Order of two Bloch levels at k = (1/2, 0, −1/2) in a monoclinic lattice with space group P2/m

A particle in the infinite continuum has H = −∇² + V, with

V = −0.1 C₁ + 0.05 C₂ + 0.1 C₃ + 0.05 C₄
C₁ = cos y
C₂ = cos x
C₃ = cos x cos y
C₄ = cos z

The coordinates are the phases bᵢ·r of the cell's reciprocal basis, so ∇² = ∂x² + 0.5∂x∂z + 0.75∂y² + 2∂z², with energies in units of ħ²b₁²/2m. Reciprocal vectors G = (h, j, l) have integer entries, and |G|² = h² + 0.5hl + 0.75j² + 2l².

At Bloch vector k = (1/2, 0, −1/2), sector A is even under (x, y, z) → (x, −y, z) and (−x, −y, −z). Sector B is even under (x, −y, z), and odd under (−x, −y, −z). Bound their lowest levels, E_A and E_B, and Δ = E_B − E_A.

Bounds are rounded outwards (lower ones down, upper ones up). Percentages, and bounds on Δ for this V, come from the printed numbers.

Term by term, V ≥ v = −(0.1×1 + 0.05×1 + 0.1×1 + 0.05×1) = −0.3.

Sector A has symmetrized waves of kinetic energy 0.625, 0.875, 1.375, …, of which ten are needed.

function | kinetic energy t | mean square
f₁ = cos(x/2 − z/2) | 0.625 | 1/2
f₂ = cos(x/2 + z/2) | 0.875 | 1/2
f₃ = cos(x/2 − z/2) cos y | 1.375 | 1/4
f₄ = cos(x/2 + z/2) cos y | 1.625 | 1/4
f₅ = cos(3x/2 − z/2) | 2.375 | 1/2
f₆ = cos(3x/2 − z/2) cos y | 3.125 | 1/4
f₇ = cos(3x/2 + z/2) | 3.125 | 1/2
f₈ = cos(3x/2 + z/2) cos y | 3.875 | 1/4
f₉ = cos(x/2 − 3z/2) | 4.375 | 1/2
f₁₀ = cos(x/2 + 3z/2) | 5.125 | 1/2

C₁f₁ = f₃
C₂f₁ = (1/2) f₂ + (1/2) f₅
C₃f₁ = (1/2) f₄ + (1/2) f₆
C₄f₁ = (1/2) f₂ + (1/2) f₉
Vf₁ = 0.05 f₂ − 0.1 f₃ + 0.05 f₄ + 0.025 f₅ + 0.05 f₆ + 0.025 f₉
C₁f₂ = f₄
C₂f₂ = (1/2) f₁ + (1/2) f₇
C₃f₂ = (1/2) f₃ + (1/2) f₈
C₄f₂ = (1/2) f₁ + (1/2) f₁₀
Vf₂ = 0.05 f₁ + 0.05 f₃ − 0.1 f₄ + 0.025 f₇ + 0.05 f₈ + 0.025 f₁₀

So f₁ has energy θ = 0.625, and squared couplings (after normalization) w₂ = 0.05² = 0.0025, w₃ = 0.1²/2 = 0.005, w₄ = 0.05²/2 = 0.00125, w₅ = 0.025² = 0.000625, w₆ = 0.05²/2 = 0.00125 and w₉ = 0.025² = 0.000625. Orthogonal to f₁ and f₂, H ≥ t + v ≥ 1.375 − 0.3 = 1.075. So E = 0.5986 is a lower bound if the Schur complement of H − E on f₁ and f₂ is nonnegative. Each other function lowers that by at most the product of its couplings over t + v − E, which leaves 1/2 × [[a, b], [b, c]], with
a = 0.0264 − 0.005/0.4764 − 0.00125/0.7264 − 0.000625/1.4764 − 0.00125/2.2264 − 0.000625/3.4764 ≥ 0.01301
c = 0.2764 − 0.00125/0.4764 − 0.005/0.7264 − 0.000625/2.2264 − 0.00125/2.9764 − 0.000625/4.2264 ≥ 0.26604
|b| = |0.05 + 0.0025/0.4764 + 0.0025/0.7264| ≤ 0.05869
As a > 0 and ac ≥ b², E_A ≥ 0.5986. From above, f₁ + u f₂ has energy (0.625 + 0.1 u + 0.875 u²)/(1 + u²), and u = −0.19 gives E_A ≤ 0.6154.

Sector B starts at t = 0.625, 0.875, 1.375, …, of which eleven are needed.

function | t | mean square
g₁ = sin(x/2 − z/2) | 0.625 | 1/2
g₂ = sin(x/2 + z/2) | 0.875 | 1/2
g₃ = sin(x/2 − z/2) cos y | 1.375 | 1/4
g₄ = sin(x/2 + z/2) cos y | 1.625 | 1/4
g₅ = sin(3x/2 − z/2) | 2.375 | 1/2
g₆ = sin(3x/2 − z/2) cos y | 3.125 | 1/4
g₇ = sin(x/2 − z/2) cos 2y | 3.625 | 1/4
g₈ = sin(x/2 + z/2) cos 2y | 3.875 | 1/4
g₉ = sin(x/2 − 3z/2) | 4.375 | 1/2
g₁₀ = sin(x/2 − 3z/2) cos y | 5.125 | 1/4
g₁₁ = sin(3x/2 − z/2) cos 2y | 5.375 | 1/4

C₁g₁ = g₃
C₂g₁ = −(1/2) g₂ + (1/2) g₅
C₃g₁ = −(1/2) g₄ + (1/2) g₆
C₄g₁ = (1/2) g₂ + (1/2) g₉
Vg₁ = −0.1 g₃ − 0.05 g₄ + 0.025 g₅ + 0.05 g₆ + 0.025 g₉
C₁g₃ = (1/2) g₁ + (1/2) g₇
C₂g₃ = −(1/2) g₄ + (1/2) g₆
C₃g₃ = −(1/4) g₂ + (1/4) g₅ − (1/4) g₈ + (1/4) g₁₁
C₄g₃ = (1/2) g₄ + (1/2) g₁₀
Vg₃ = −0.05 g₁ − 0.025 g₂ + 0.025 g₅ + 0.025 g₆ − 0.05 g₇ − 0.025 g₈ + 0.025 g₁₀ + 0.025 g₁₁

Here θ = 0.625, and w₃ = 0.1²/2 = 0.005, w₄ = 0.05²/2 = 0.00125, w₅ = 0.025² = 0.000625, w₆ = 0.05²/2 = 0.00125 and w₉ = 0.025² = 0.000625. Keeping g₁ and g₃, with E = 0.5731 below 0.875 − 0.3:
a = 0.0519 − 0.00125/0.7519 − 0.000625/1.5019 − 0.00125/2.2519 − 0.000625/3.5019 ≥ 0.04908
c = 0.40095 − 0.000625/0.0019 − 0.000625/1.5019 − 0.0003125/2.2519 − 0.00125/2.7519 − 0.0003125/3.0019 − 0.0003125/4.2519 − 0.0003125/4.5019 ≥ 0.07074
|b| = |−0.05 − 0.000625/1.5019 − 0.000625/2.2519| ≤ 0.0507
As a > 0 and ac ≥ b², E_B ≥ 0.5731. From above, g₁ + u g₃ has energy (0.625 − 0.1 u + 0.6875 u²)/(1 + 0.5 u²), and u = 0.13 gives E_B ≤ 0.6184.

So far −0.0423 ≤ Δ ≤ 0.0198, which leaves the order open. Now let P project on a sector's n functions of least kinetic energy, listed above or not. Ritz's upper bound ignores the rest. Schur's lower bound keeps the couplings to them, but lowers V to −0.3 among them. Aronszajn's lowers W = V + 0.3 ≥ 0 to WP(PWP)⁻¹PW, and also bounds the second level, which Temple's inequality needs.

sector | n | Ritz (upper) | Schur | Aronszajn | Temple | (upper − best lower)/splitting | time
A | 1 | 0.625 | 0.540 | 0.547 | 0.105 | 646% | 6 ms
A | 3 | 0.6079 | 0.6024 | 0.6027 | 0.5863 | 43% | 5 ms
A | 7 | 0.60394 | 0.60369 | 0.60370 | 0.60100 | 2.0% | 5 ms
A | 16 | 0.60371685 | 0.60371594 | 0.60371594 | 0.60369867 | 0.0075% | 6 ms
A | 36 | 0.60371599 | 0.60371598 | 0.60371598 | 0.60371588 | 8.3×10⁻⁵% | 8 ms
B | 1 | 0.625 | 0.574 | 0.574 | no bound | 422% | 5 ms
B | 3 | 0.6184 | 0.6150 | 0.6151 | 0.6012 | 27% | 5 ms
B | 7 | 0.61599 | 0.61577 | 0.61577 | 0.61319 | 1.8% | 5 ms
B | 16 | 0.61579411 | 0.61579348 | 0.61579348 | 0.61578013 | 0.0052% | 5 ms
B | 36 | 0.61579352 | 0.61579351 | 0.61579351 | 0.61579339 | 8.3×10⁻⁵% | 8 ms

Hence 0.01207752 ≤ Δ ≤ 0.01207754, and A is lower. Among all the levels at this k (uncertified), E_A is band 1 and E_B is band 2.

First-order perturbation theory gives Δ = 0, missing the splitting. Second order gives 0.625 − 0.0025/0.25 − 0.005/0.75 − 0.00125/1 − 0.000625/1.75 − 0.00125/2.5 − 0.000625/3.75 ≈ 0.60606 for A, which is provably too high, by about 19% of |Δ|. For B it gives 0.625 − 0.005/0.75 − 0.00125/1 − 0.000625/1.75 − 0.00125/2.5 − 0.000625/3.75 ≈ 0.61606, which is provably too high, by about 2.2% of |Δ|.

With λV in place of V, the two unrounded second-order sums predict Δ ≈ 0.01 λ².

λ | predicted | certified Δ
−1 | 0.0100 | [0.00721, 0.00722]
0.25 | 0.000625 | [0.000665, 0.000666]
0.5 | 0.00250 | [0.00280, 0.00281]
1 | 0.0100 | [0.0120, 0.0121]
2 | 0.0400 | [0.0497, 0.0498]
4 | 0.160 | [0.160, 0.161]